A ladder of bounds on the lowest ¹A₁, ³T₂ and ¹T₂ levels of two electrons on five charges 2/3 (centred tetrahedron, R = 2.5 bohr)

Two electrons move in the continuum around fixed point charges: X(2), X(3), X(4) and X(5) form a regular tetrahedron, at a distance R from X(1) at its centre, where R = 2.5. In atomic units Ĥ = h₁ + h₂ + 1/r₁₂, with h = −∇²/2 − (2/3)/r_X(1) − (2/3)/r_X(2) − (2/3)/r_X(3) − (2/3)/r_X(4) − (2/3)/r_X(5). Energies omit the Coulomb energy among the centres, 4·(4/9)/2.5 + 6·(4/9)/4.082 ≈ 1.364. The point group is Td, with X(1) at (0, 0, 0) and X(2) at (1.44, 1.44, 1.44) and the others placed by symmetry. In each of the sectors ¹A₁ (totally symmetric), ³T₂ (transforming like z) and ¹T₂, the levels are E₀ ≤ E₁ ≤ …, with each multiplet counted once. Enclose E₀.

Bounds are rounded outwards (lower ones and ρ down, upper ones up). Percentage gaps come from the printed numbers.

The simplest bound unites the centres. With the hydrogen-like g_A = −∇²/2 − (10/3)/r_A, h = (1/5)g_X(1) + (1/5)g_X(2) + (1/5)g_X(3) + (1/5)g_X(4) + (1/5)g_X(5), so dropping the repulsion and filling each g's shells gives at least −100/9 for singlets (1s²) and −125/18 for triplets (1s 2s). The states of h below −0.243 are counted by the eigenvalues above 1 of its Birman–Schwinger kernel. Expanding that in 1425 Sturmians, with a bound on the rest, shows that eigenvalue number 31 is at most 0.967, so there are only 30: 5×a₁ + 6×t₂ + 2×e + t₁. Gaussian orbitals |i⟩ approximate those, and 2×a₁ + 2×t₂ + e more allow for correlation. Bounds on their residuals prove h ≥ Σ eᵢ|i⟩⟨i| − 0.243(1 − P), where P projects on all 40. These are the main ones used below, with their radius about the centre of charge, their mean inverse distance from each kind of centre (which shows where they sit) and their e:

orbital | √⟨r²⟩ | ⟨1/r_X(1)⟩ | ⟨1/r_X(2)⟩ | e
1a₁ | 1.94 | 0.80 | 0.40 | −1.2564
1t₂ | 2.89 | 0.42 | 0.40 | −0.8899
2a₁ | 3.67 | 0.53 | 0.32 | −0.6779
2t₂ | 3.84 | 0.31 | 0.30 | −0.5711
3t₂ | 5.7 | 0.24 | 0.21 | −0.4418
3a₁ | 5.9 | 0.26 | 0.24 | −0.4061
4t₂ | 6.1 | 0.20 | 0.19 | −0.3419

¹A₁ has 7·8/2 (a₁⊗a₁) + 8·9/2 (t₂⊗t₂) + 3·4/2 (e⊗e) + 1·2/2 (t₁⊗t₁) = 71 configurations. ³T₂ has 7·8 (a₁⊗t₂) + 8·7/2 (t₂⊗t₂) + 8·3 (t₂⊗e) + 8·1 (t₂⊗t₁) + 3·1 (e⊗t₁) = 119 configurations. ¹T₂ has 7·8 (a₁⊗t₂) + 8·9/2 (t₂⊗t₂) + 8·3 (t₂⊗e) + 8·1 (t₂⊗t₁) + 3·1 (e⊗t₁) + 1·2/2 (t₁⊗t₁) = 128 configurations. Without repulsion a configuration has its bare energy, the sum of its e. A state with an electron outside P is only known to lie above −1.2564 − 0.243 = −1.4994, a ceiling on every bound from these orbitals. Bazley's projection restores part of the repulsion: by Cauchy–Schwarz, 1/r₁₂ is at least the operator that is (Q r₁₂ Q)⁻¹ on a set Q of configurations and 0 elsewhere, so that replacement lowers every level.

Alone in Q, a configuration is lifted by 1/⟨r₁₂⟩, which is less than its true ⟨1/r₁₂⟩, while the others stay at their bare energies. The lowest few are:

sector | configuration | bare | ⟨r₁₂⟩ | bare + 1/⟨r₁₂⟩ | ⟨1/r₁₂⟩
¹A₁ | (1a₁)² | −1.2564 − 1.2564 = −2.5128 | 2.500 | −2.11 | 0.523
¹A₁ | 1a₁ 2a₁ | −1.2564 − 0.6779 = −1.9343 | 3.687 | −1.66 | 0.421
¹A₁ | (1t₂)² | −0.8899 − 0.8899 = −1.7798 | 3.283 | −1.48 | 0.458
¹A₁ | 1a₁ 3a₁ | −1.2564 − 0.4061 = −1.6625 | 5.750 | −1.49 | 0.235
³T₂ | 1a₁ 1t₂ | −1.2564 − 0.8899 = −2.1463 | 3.601 | −1.87 | 0.317
³T₂ | 1a₁ 2t₂ | −1.2564 − 0.5711 = −1.8275 | 4.062 | −1.58 | 0.285
³T₂ | 1a₁ 3t₂ | −1.2564 − 0.4418 = −1.6982 | 5.675 | −1.52 | 0.211
³T₂ | 1a₁ 4t₂ | −1.2564 − 0.3419 = −1.5983 | 6.052 | −1.43 | 0.192
¹T₂ | 1a₁ 1t₂ | −1.2564 − 0.8899 = −2.1463 | 2.870 | −1.80 | 0.449
¹T₂ | 1a₁ 2t₂ | −1.2564 − 0.5711 = −1.8275 | 3.977 | −1.58 | 0.317
¹T₂ | (1t₂)² | −0.8899 − 0.8899 = −1.7798 | 3.564 | −1.50 | 0.386
¹T₂ | 1a₁ 3t₂ | −1.2564 − 0.4418 = −1.6982 | 5.627 | −1.52 | 0.238

With Q made of all configurations of the lowest orbitals (38 s in all), each sector's first two levels are bounded as follows:

orbitals | size of Q in ¹A₁ | E₀ ≥ | E₁ ≥ | size of Q in ³T₂ | E₀ ≥ | E₁ ≥ | size of Q in ¹T₂ | E₀ ≥ | E₁ ≥
1 | 1 | −2.1128 | −1.9343 | 0 | −2.1463 | −1.8275 | 0 | −2.1463 | −1.8275
4 | 2 | −2.1024 | −1.9343 | 1 | −1.8687 | −1.8275 | 2 | −1.8275 | −1.7973
5 | 4 | −2.0923 | −1.6625 | 2 | −1.8632 | −1.8275 | 3 | −1.8275 | −1.7971
8 | 6 | −2.0915 | −1.6625 | 5 | −1.8612 | −1.6982 | 7 | −1.7938 | −1.6982
13 | 10 | −2.0894 | −1.6625 | 12 | −1.8572 | −1.5983 | 15 | −1.7878 | −1.5983
18 | 18 | −2.0881 | −1.6208 | 22 | −1.8566 | −1.5983 | 26 | −1.7875 | −1.5983
30 | 40 | −2.0867 | −1.6192 | 65 | −1.8551 | −1.5770 | 72 | −1.7850 | −1.5823
34 | 53 | −2.0842 | −1.6157 | 86 | −1.8544 | −1.5752 | 94 | −1.7838 | −1.5810
40 | 71 | −2.0795 | −1.6092 | 119 | −1.8509 | −1.5744 | 128 | −1.7782 | −1.5803

For a normalized ψ of K symmetrized correlated Gaussians, λ = ⟨Ĥ⟩ is an upper bound and r = (Ĥ − λ)ψ is the residual. If λ < ρ ≤ E₁, then (Ĥ − E₀)(Ĥ − ρ) ≥ 0, which gives Temple's E₀ ≥ λ − ‖r‖²/(ρ − λ). Even with half its kinetic energy, h is certified to stay above −1.56. So with T the electrons' kinetic energy and any s > 0, Ĥ + c ≥ (T + s)/2 for c = 3.12 + s/2. Dividing the product by Ĥ + c discounts the residual's short wavelengths, and gives the weighted bound E₀ ≥ λ − μ(ρ + c)/(ρ − λ) for a certified μ ≥ 2⟨r|(T + s)⁻¹|r⟩. Both norms are rounded up far enough to cover the rounding of λ.

¹A₁ has ρ = −1.61, s = 0.5 and c = 3.37:

K | λ | ‖r‖² | μ | Temple's bound | weighted bound | seconds
1 | −2.018 | 0.244 | 0.106 | −2.617 | −2.476 | 0.1
2 | −2.042 | 0.216 | 0.0647 | −2.542 | −2.306 | 0.2
4 | −2.0644 | 0.154 | 0.0181 | −2.404 | −2.1346 | 0.6
8 | −2.0700 | 0.0809 | 0.00390 | −2.246 | −2.0850 | 1.4
16 | −2.07131 | 0.0432 | 0.000731 | −2.1650 | −2.07410 | 4.3
32 | −2.071545 | 0.0173 | 8.43×10⁻⁵ | −2.1091 | −2.071867 | 13
64 | −2.0715716 | 0.00701 | 7.86×10⁻⁶ | −2.0868 | −2.0716016 | 41

In the last row ρ − λ = 0.4615716, so the weighted bound subtracts 7.86×10⁻⁶·1.76/0.4615716 ≤ 0.0000300.

³T₂ has ρ = −1.575, s = 0.5 and c = 3.37:

K | λ | ‖r‖² | μ | Temple's bound | weighted bound | seconds
2 | −1.822 | 0.177 | 0.0480 | −2.539 | −2.171 | 0.07
4 | −1.840 | 0.125 | 0.0166 | −2.312 | −1.953 | 0.1
8 | −1.8457 | 0.0956 | 0.00664 | −2.199 | −1.8898 | 0.4
16 | −1.84802 | 0.0463 | 0.00134 | −2.018 | −1.85683 | 1.1
32 | −1.84849 | 0.0197 | 0.000206 | −1.9206 | −1.84985 | 3.8
64 | −1.848570 | 0.0114 | 2.73×10⁻⁵ | −1.8903 | −1.848750 | 17
128 | −1.8485797 | 0.00376 | 3.99×10⁻⁶ | −1.8624 | −1.8486059 | 58

In the last row ρ − λ = 0.2735797, so the weighted bound subtracts 3.99×10⁻⁶·1.795/0.2735797 ≤ 0.0000262.

¹T₂ has ρ = −1.581, s = 0.5 and c = 3.37:

K | λ | ‖r‖² | μ | Temple's bound | weighted bound | seconds
2 | −1.732 | 0.221 | 0.0780 | −3.20 | −2.657 | 0.08
4 | −1.755 | 0.167 | 0.0348 | −2.715 | −2.113 | 0.2
8 | −1.7666 | 0.115 | 0.0110 | −2.387 | −1.8727 | 0.5
16 | −1.7706 | 0.0622 | 0.00245 | −2.099 | −1.7938 | 1.2
32 | −1.77148 | 0.0307 | 0.000439 | −1.933 | −1.77561 | 3.9
64 | −1.771627 | 0.0161 | 5.94×10⁻⁵ | −1.8561 | −1.772185 | 16
128 | −1.7716458 | 0.00579 | 9.58×10⁻⁶ | −1.8021 | −1.7717357 | 61

In the last row ρ − λ = 0.1906458, so the weighted bound subtracts 9.58×10⁻⁶·1.789/0.1906458 ≤ 0.0000899.

Here are the lower bounds together. In brackets is each one's gap to the best upper bound, relative to the ionization energy (the ion's ground energy, from a separate trial function, less this level's upper bound: −1.256 + 2.071 = 0.815 for ¹A₁, −1.256 + 1.848 = 0.592 for ³T₂, −1.256 + 1.771 = 0.515 for ¹T₂).

method | ¹A₁ | ³T₂ | ¹T₂
united centres | −11.112 (1109%) | −6.945 (861%) | −11.112 (1814%)
bare | −2.5128 (54%) | −2.1463 (50%) | −2.1463 (73%)
Bazley, one configuration | −2.1128 (5.1%) | −1.8687 (3.4%) | −1.8275 (11%)
Bazley, 40 orbitals | −2.0795 (0.97%) | −1.8509 (0.39%) | −1.7782 (1.3%)
Temple | −2.0868 (1.9%) | −1.8624 (2.3%) | −1.8021 (5.9%)
weighted | −2.0716016 (0.0037%) | −1.8486059 (0.0044%) | −1.7717357 (0.017%)
E₀ ∈ | [−2.0716016, −2.0715716] | [−1.8486059, −1.8485797] | [−1.7717357, −1.7716458]

³T₂ − ¹A₁ is in [0.2229657, 0.2230219], and the first row whose bound on ³T₂ proves that order is "Bazley, one configuration". ¹T₂ − ¹A₁ is in [0.2998359, 0.2999558], and the first row whose bound on ¹T₂ proves that order is "Bazley, one configuration". Adding at most 1.365 for the centres puts ¹A₁ below −0.706, at least 0.261 below separated centres with one 1s electron on a charge 2/3 and one 1s electron on another charge 2/3 (−2/9 − 2/9 = −4/9), which is not the only way to break up. Adding at most 1.365 for the centres puts ³T₂ below −0.483, at least 0.038 below separated centres with one 1s electron on a charge 2/3 and one 1s electron on another charge 2/3. The lowest triplet is ³T₂, as the same methods give ³A₁ ≥ −1.6674, ³E ≥ −1.5445, ³T₁ ≥ −1.5196 and at least −1.4994 in every other sector. The last trial functions have these means, which are not bounds (Σ runs over the electrons, and equivalent centres are averaged):

state | kinetic energy | r₁₂ | 1/r₁₂ | Σ1/r_X(1) | Σ1/r_X(2)
¹A₁ | 0.556 | 3.24 | 0.376 | 1.317 | 0.797
³T₂ | 0.702 | 4.04 | 0.279 | 1.102 | 0.785
¹T₂ | 0.714 | 3.77 | 0.316 | 1.113 | 0.772